Exactly solvable pieces for the SU(3) Heisenberg model on the pendant-spin Union Jack lattice, J = (1, 2/3, 3/4, 2/3)

SU(3) spins, each with three colours, sit on the infinite Union Jack lattice with one extra site hanging from every site. Its 2D cell has four sites (A, B, C, D), and A(1,0) is A shifted by (1,0) cells. Each cell's eight bonds form four symmetry classes:
class 1, J₁ = 1: A–A(1,0), A–A(0,1) (making a connected net)
class 2, J₂ = 2/3: A–B, A–B(1,0), A–B(0,−1), A–B(1,−1) (making a connected net)
class 3, J₃ = 3/4: A–C (to the pendant sites, making dimers)
class 4, J₄ = 2/3: B–D (to the pendant sites, making dimers)
H = Σ J Pᵢⱼ counts each bond once, and Pᵢⱼ swaps two sites' colours. Bound the ground-state energy per site, e.

Decimal bounds are rounded outwards (lower ones down, upper ones up). Gaps and percentages come from the printed numbers.

Let pₖ be the mean of ⟨P⟩ over class k. The classes have 1/2, 1, 1/4 and 1/4 bonds per site, so e = (1/2)p₁ + (2/3)p₂ + (3/16)p₃ + (1/6)p₄. An operator inequality on a small piece, averaged over its symmetry copies, constrains p₁, p₂, p₃ and p₄ in any state. Minimizing e under such constraints gives a lower bound. A piece's sites are numbered as listed. The sum C of all swaps within a set equals Σ (column − row) over the boxes of its Young diagram, which has at most three rows, and subsets' diagrams combine by the Littlewood–Richardson rule. Diagrams are given by row lengths, in the order of the C terms.

Single bonds allow −1 ≤ p₁, p₂, p₃, p₄ ≤ 1, so e ≥ −73/48, with the optimum p = (−1, −1, −1, −1).

Stars.
(a) On the five-arm star {A, B, C, B(1,0), B(0,−1), B(1,−1)}, P₁₂+P₁₃+P₁₄+P₁₅+P₁₆ = C(1…6) − C(2…6) has minimum −2, at [3,2,1] [3,2] (C = 0, 2) and [4,1,1] [4,1] (C = 3, 5), and next −1, for example at [2³] [2,2,1] (C = −3, −2). Its bonds 1–2, 1–4, 1–5, 1–6 (class 2) and 1–3 (class 3) give 4p₂ + p₃ ≥ −2, which the last optimum's −5 violates.
(b) On the nine-arm star {A, B, C, A(1,0), A(−1,0), A(0,1), A(0,−1), B(1,0), B(0,−1), B(1,−1)}, P₁₂+P₁₃+P₁₄+P₁₅+P₁₆+P₁₇+P₁₈+P₁₉+P₁,₁₀ = C(1…10) − C(2…10) has minimum −2, at [5,4,1] [5,4] (C = 10, 12), [6,3,1] [6,3] (C = 13, 15), [7,2,1] [7,2] (C = 18, 20) and others, and next −1. Its bonds 1–4, 1–5, 1–6, 1–7 (class 1), 1–2, 1–8, 1–9, 1–10 (class 2) and 1–3 (class 3) give 4p₁ + 4p₂ + p₃ ≥ −2, which the last optimum's −9 violates.
By p₃ ≥ −1, p₄ ≥ −1, (a) and (b), e = (1/48)p₃ + (1/6)p₄ + (1/24)(4p₂ + p₃) + (1/8)(4p₁ + 4p₂ + p₃) ≥ −1/48 − 1/6 − 1/12 − 1/4 = −25/48, now at p = (0, −1/4, −1, −1).

Simplices gain nothing, as p = (0, −1/4, −1, −1) still satisfies the one inequality kept for these pieces: p₁ + 2p₂ ≥ −3, from equal weights on the triangle {A, B, A(0,1)}.

Complete multipartite pieces.
(c) On the square {A, B, A(−1,0), A(0,1)} (opposite corners first), P₁₃+P₁₄+P₂₃+P₂₄ = C(1…4) − C(3,4) − C(1,2) has minimum −2, at [2,1,1] [2] [1,1] (C = −2, 1, −1) and [2,2] [2] [2] (C = 0, 1, 1), up to swapping like groups of sites, and next 0, for example at [2,1,1] [1,1] [1,1] (C = −2, −1, −1). Its bonds 1–3, 1–4 (class 1) and 2–3, 2–4 (class 2) give 2p₁ + 2p₂ ≥ −2, which the last optimum's −1/2 satisfies.
They gain nothing, as p = (0, −1/4, −1, −1) still satisfies all 4 inequalities kept for these pieces. The others aren't listed here.

Pieces with weighted inner bonds gain nothing, as p = (0, −1/4, −1, −1) still satisfies all 45 inequalities kept for these pieces, which aren't listed here.

Trial states give upper bounds.
A group of n sites, antisymmetrized in n colours, has P = −1 inside. Between groups of n and m sites with s colours in common, ⟨P⟩ = s/(nm).
Colour {A, A(1,0)} with 1,2, {B, D} with 2,3, {C} with 3, {A(0,1), C(0,1)} with 1,3, {B(0,1), D(0,1)} with 2,3, {B(0,2), D(0,2)} with 2,3 and {C(0,2)} with 3, and repeat by (1,1) and (1,−2). Then p₁ = (−1 + 4 × 1/4 + 1/2)/6 = 1/12, p₂ = 1/4, p₃ = (−1 + 2 × 0)/3 = −1/3 and p₄ = −1, so e ≤ −1/48 < −0.0208.
Random colours have e = 73/144, and the trial state gains 19/36 on that.

Each row keeps the pieces above it, except in the last column. Gaps run from the exact fractions above to the −1/48 of the trial state, relative to that gain.
pieces added | inequalities kept for these pieces (the strongest for each left side) | e ≥ | gap | e ≥ from these and single bonds
single bonds | 8 | −1.5209 | 284% | −1.5209
stars | 23 | −0.5209 | 95% | −0.5209
simplices | 1 | −0.5209 | 95% | −1.5209
complete multipartite pieces | 4 | −0.5209 | 95% | −0.9375
pieces with weighted inner bonds | 45 | −0.5209 | 95% | −0.8542
The last column also rests on:
  4p₂ ≥ −2, from equal weights on the square {A, A(1,0), B(1,0), B(1,−1)} (opposite corners first)
  2p₁ + 5p₂ + p₃ ≥ −4, from weights 2 (3–4, 3–5) and 1 (1–2, 1–3, 1–4, 1–5) on the 5-site piece {A, C, B, A(−1,0), A(0,1)}
  4p₁ + 3p₂ + p₄ ≥ −4, from weights 2 (3–4, 3–5) and 1 (1–2, 1–3, 1–4, 1–5) on the 5-site piece {B, D, A, A(−1,0), A(0,1)}
  for complete multipartite pieces, e = (3/16)p₃ + (1/6)p₄ + (1/4)(2p₁ + 2p₂) + (1/24)(4p₂) ≥ −3/16 − 1/6 − 1/2 − 1/12 = −15/16
  for pieces with weighted inner bonds, e = (5/48)p₃ + (1/12)p₄ + (1/12)(2p₁ + 5p₂ + p₃) + (1/12)(4p₁ + 3p₂ + p₄) ≥ −5/48 − 1/12 − 1/3 − 1/3 = −41/48
Of the inequalities kept in all rows together, 66 aren't printed above, as no bound in the table needs them.

So −0.5209 ≤ e ≤ −0.0208. The trial state leaves slack 2/3 in p₃ ≥ −1, 0 in p₄ ≥ −1, 8/3 in (a) and 3 in (b). Multiplied by 1/48, 1/6, 1/24 and 1/8, that is 3%, 0%, 22% and 75% of the gap of 1/2. With e ≤ −1/48, single bonds and the lettered inequalities force p₂ ≥ −0.750.

Varying J₃ alone also uses:
  4p₂ + p₄ ≥ −2, from equal weights on the five-arm star {B, A, D, A(−1,0), A(0,1), A(−1,1)}
  4p₁ + 4p₂ ≥ −2, from equal weights on the eight-arm star {A, B, A(1,0), A(−1,0), A(0,1), A(0,−1), B(1,0), B(0,−1), B(1,−1)}
The bound is then a broken line:
J₃ | optimal p | e ≥
0 to 1/2 | (−1/4, −1/4, 0, −1) | −11/24
1/2 to 2 | (0, −1/4, −1, −1) | −1/3 − (1/4)J₃